Three proposed lower bounds for three attracting masses, 5, 7 and 9

In the 3D continuum (ħ = 1), three particles with masses 5, 7 and 9 have
H = p₁²/10 + p₂²/14 + p₃²/18 − 5/r₁₂ − 1/r₁₃ − 1/r₂₃.
E is the bottom of the spectrum at zero total momentum.
Test these claims.
(a) The local energy of exp(−175r₁₂/12 − 45r₁₃/14 − 63r₂₃/16) is −26903/672 − (75/8)·cos θ₁ − (525/64)·cos θ₂ − (45/32)·cos θ₃, with θᵢ the angle at i. A triangle's cosines sum to at most 3/2, at 60°, so E ≥ −26903/672 − (75/8 + 525/64 + 45/32)/2.
(b) The local energy of exp(−175r₁₂/24 − 45r₁₃/28 − 63r₂₃/32) is at least its value for a large triangle, where the 1/r terms vanish and no cosine exceeds 1: E ≥ (−875/24 − 45/28 − 63/32 − 75/8 − 525/64 − 45/32)/4.
(c) Pair 12 has at least −875/24, and particle 3, with reduced mass 36/7, is bound best when the pair is one point, so E ≥ −875/24 − (36/7)·2²/2.

Final and intermediate bounds are rounded outwards (lower ones down, upper ones up) unless marked otherwise, with their coefficients rounded in the safe direction. Gaps come from the printed bounds.

1. A trial state. Any state's mean energy bounds E from above. Put r₁₂ = x + y, r₁₃ = x + z, r₂₃ = y + z, with volume r₁₂r₁₃r₂₃ dx dy dz. For the weight exp(−αx − βy − γz), let Π = αβγ. In units of 1/Π³, the overlap (the integral of 1) is 2(α + β + γ)(αβ + αγ + βγ) − 4Π, and the integral of 1/r₁₂ is 2α²β² + (α + β + γ)Π. By parts, ψ = e^(−F) has ⟨p²⟩ = ⟨∇²F⟩/2. Take ψ = exp(−3r₁₂/2 − r₁₃/2 − r₂₃/2).
ψ² has (α, β, γ) = (4, 4, 2), Π = 32 and overlap 2·10·32 − 4·32 = 512. 1/r₁₂ gives 2·16² + 320 = 832, 1/r₁₃ gives 2·8² + 320 = 448 and 1/r₂₃ gives 2·8² + 320 = 448.
Then p₁² gives (3/2)·832 + (1/2)·448 = 1472, p₂² gives (3/2)·832 + (1/2)·448 = 1472 and p₃² gives (1/2)·448 + (1/2)·448 = 448. The kinetic energy is 0.1·1472 + (1/14)·1472 + (1/18)·448 = 87328/315 and the net attraction is 5·832 + 448 + 448 = 5056.
Multiplying the exponents by λ gives ⟨H⟩ ≤ 0.54147λ² − 9.875λ. At λ ≈ 9.119, E ≤ −9.875²/(4·0.54147) ≤ −45.02.

2. A bound that holds. Each of these momenta is conjugate to its pair's separation, and is squared using p₁ + p₂ + p₃ = 0:
k₁₂ = 0.57p₁ − 0.43p₂, k₁₂² = 0.57p₁² + 0.43p₂² − 0.2451p₃²
k₁₃ = p₁/5 − 0.8p₃, k₁₃² = p₁²/5 − 0.16p₂² + 0.8p₃²
k₂₃ = p₂/6 − 5p₃/6, k₂₃² = −5p₁²/36 + p₂²/6 + 5p₃²/6
The kinetic energy is at least 0.167k₁₂² + 0.0617k₁₃² + 0.0565k₂₃², term by term:
p₁²: 0.57·0.167 + 0.2·0.0617 − (5/36)·0.0565 ≤ 0.1
p₂²: 0.43·0.167 − 0.16·0.0617 + (1/6)·0.0565 ≤ 1/14
p₃²: −0.2451·0.167 + 0.8·0.0617 + (5/6)·0.0565 ≤ 1/18
As ak² − g/r ≥ −g²/(4a), E ≥ −(25/0.167 + 1/0.0617 + 1/0.0565)/4 ≥ −45.91.

3. The claims.
(a) comes to −49.52 (rounded up). That's true, as E ≥ −45.91, but the argument fails. With unequal weights the equilateral triangle isn't the worst: the cosine terms reach 75/8 + 525/64 − 45/32 ≈ 16.17, not 9.492.
(b) comes to −14.76 (rounded down), and is false: the trial state lies at least 30.26 below it. Those exponents are half the cusp values, so −5/(2r₁₂) − 1/(2r₁₃) − 1/(2r₂₃) is left over and the local energy has no lower bound.
(c) comes to −46.75 (rounded down), and is sound. In Jacobi coordinates the kinetic energy has no cross term, and at fixed r₁₂ the outer part can be shared as 1 : 1 between two atoms.

Result: −45.91 ≤ E ≤ −45.02. Relative to the trial state's total binding, 45.02, the gaps are 2.0% (shared kinetic energy) and 3.8% (claim (c)).